Band minimum with Rashba spin–orbit coupling and a Zeeman term, in a centred rectangular lattice with plane group c2mm

A spin-½ particle in the infinite plane has H = p² + 0.5 p₁σy − 0.5 p₂σx + 0.1 σz + V, where p₁ and p₂ are the components of −i∇ along ∇x and across it (on the side of ∇y), and

V = 0.8 C₁ − 0.3 C₂
C₁ = cos x cos y
C₂ = cos 2x

The coordinates are the phases bᵢ·r of the conventional cell's reciprocal basis, so ∇² = ∂x² + 1.5∂y², with energies in units of ħ²b₁²/2m. Reciprocal vectors G = (h, j) have integer entries with h + j even, and |G|² = h² + 1.5j². Bound its least energy E₁ over all Bloch vectors.

Bounds are rounded outwards (lower ones down, upper ones up), and squared distances are rounded up. Percentages come from the printed numbers.

Term by term, V ≥ v = −(0.8×1 + 0.3×1) = −1.1. First bound E₀, the least energy of p² + V, whose eigenfunction is positive and so fully symmetric.

function | t = p² | mean square
f₁ = 1 | 0 | 1
f₂ = cos x cos y | 2.5 | 1/4
f₃ = cos 2x | 4 | 1/2
f₄ = cos 2y | 6 | 1/2
f₅ = cos 2x cos 2y | 10 | 1/4
f₆ = cos 3x cos y | 10.5 | 1/4

C₁f₁ = f₂
C₂f₁ = f₃
Vf₁ = 0.8 f₂ − 0.3 f₃
C₁f₂ = (1/4) f₁ + (1/4) f₃ + (1/4) f₄ + (1/4) f₅
C₂f₂ = (1/2) f₂ + (1/2) f₆
Vf₂ = 0.2 f₁ − 0.15 f₂ + 0.2 f₃ + 0.2 f₄ + 0.2 f₅ − 0.15 f₆

Orthogonal to f₁ and f₂, p² + V ≥ t + v ≥ 4 − 1.1 = 2.9. So E = −0.09 is a lower bound if the Schur complement of p² + V − E on f₁ and f₂ is nonnegative. Each other function lowers that by at most the product of its couplings over t + v − E, which leaves [[a, b], [b, c]], with
a = 0.09 − 0.045/2.99 ≥ 0.0749
c = 0.61 − 0.02/2.99 − 0.02/4.99 − 0.01/8.99 − 0.005625/9.49 ≥ 0.5975
|b| = |0.2 + 0.03/2.99| ≤ 0.2101
As a > 0 and ac ≥ b², E₀ ≥ −0.09. From above, f₁ + u f₂ has energy (0.4 u + 0.5875 u²)/(1 + 0.25 u²), and u = −0.33 gives E₀ ≤ −0.066. More functions give −0.0830 ≤ E₀ ≤ −0.0829.

Without V the least energy is min [p² − √(0.25 p² + 0.01)] = −0.1025, so E₁ ≥ −1.203. Multiplying the minimizing spinor plane wave by that eigenfunction gives E₁ ≤ E₀ − 0.1025 ≤ −0.185. Completing squares, H = (p₁ + 0.25σy)² + (p₂ − 0.25σx)² − 0.125 + 0.1σz + V. A gauge field, even a matrix one, can't bring the kinetic energy below that of the spinor's modulus, so this diamagnetic inequality gives E₁ ≥ E₀ − 0.125 − 0.1 ≥ −0.308. Or give a share s of p² to the spin terms and the rest to V, and add the two parts' least energies. These rows include the best of s = 0.1, 0.2, …, 0.9:

s | spin part ≥ | lattice part ≥ | E₁ ≥
0.2 | −0.321 | −0.106 | −0.427
0.4 | −0.173 | −0.144 | −0.317
0.6 | −0.129 | −0.220 | −0.349

V's symmetries, with the spin turned to match and time reversed for each reflection, leave 1/4 of the zone, a quadrilateral with corners Γ = (0, 0), (1, 0), (1, 1/6) and (0, 5/6). Keep 82 spinor waves, and use H ≥ p² − 0.5 |p| − 1.2 on the rest, with |p| ≥ |G| − max |k|, in a Schur complement at energy 1.1, to get a lower matrix. Cut the domain into cells, and let μ be the lower matrix's least eigenvalue at k, which is at most the lowest band there. For any point c, μ − |k − c|² is concave in k, so its least value at the corners bounds the whole cell. With rounded entries, eight triangles give E₁ ≥ −0.258:

corners | μ there | c | squared distance to c | least difference
Γ, (1/2, 0), (1/2, 1/12) | −0.192, −0.116, −0.111 | (0.17, 0.02) | 0.030, 0.110, 0.115 | −0.226
Γ, (1/2, 1/12), (1/4, 1/4) | −0.192, −0.111, −0.157 | (0.17, 0.05) | 0.033, 0.111, 0.067 | −0.225
Γ, (1/2, 1/2), (0, 5/12) | −0.192, 0.049, −0.112 | (0.15, 0.15) | 0.057, 0.307, 0.130 | −0.258
(0, 5/12), (1/2, 1/2), (0, 5/6) | −0.112, 0.049, 0.231 | (0.1, 0.43) | 0.011, 0.168, 0.255 | −0.123
(1/4, 1/4), (1/2, 1/12), (1/2, 1/2) | −0.157, −0.111, 0.049 | (0.32, 0.2) | 0.009, 0.053, 0.168 | −0.166
(1/2, 0), (1, 0), (1/2, 1/12) | −0.116, 0.260, −0.111 | (0.5, 0.02) | 0.001, 0.251, 0.007 | −0.118
(1/2, 1/12), (1, 0), (1, 1/6) | −0.111, 0.260, 0.231 | (1/2, 1/12) | 0, 0.261, 0.261 | −0.111
(1/2, 1/12), (1, 1/6), (1/2, 1/2) | −0.111, 0.231, 0.049 | (0.5, 0.16) | 0.009, 0.251, 0.174 | −0.125

Ritz's value at about (0.134, 0), found by the bisection below, gives E₁ ≤ −0.193105. The slack is the distance to the best upper bound, as a share of E₀ − E₁ ≈ 0.110. Now bisect the worst cell repeatedly, each half keeping its parent's bound if that is better. Here the corner values and distances aren't rounded.

method | E₁ ≥ | slack | time
diamagnetic | −0.308 | 104% | –
sharing, s = 0.4 | −0.317 | 113% | –
two triangles | −0.345 | 138% | 11 ms
eight triangles | −0.251 | 53% | 61 ms
30 triangles | −0.1964 | 3.0% | 0.2 s
120 triangles | −0.19326 | 0.14% | 0.8 s
500 triangles | −0.193106 | 0.00091% | 4.5 s

So −0.193106 ≤ E₁ ≤ −0.193105. At Γ the band is at least −0.1918, so the minimum isn't there. The spin terms gain between 1.07 and 1.08 times what they do without V. At other couplings:

spin–orbit terms times | E₀ − E₁ | without V | a near-best k
0.5 | [0.102, 0.103] | 0.100 | (0, 0)
1 | [0.110, 0.111] | 0.103 | (0.13, 0)
1.5 | [0.172, 0.173] | 0.158 | (0.35, 0.0005)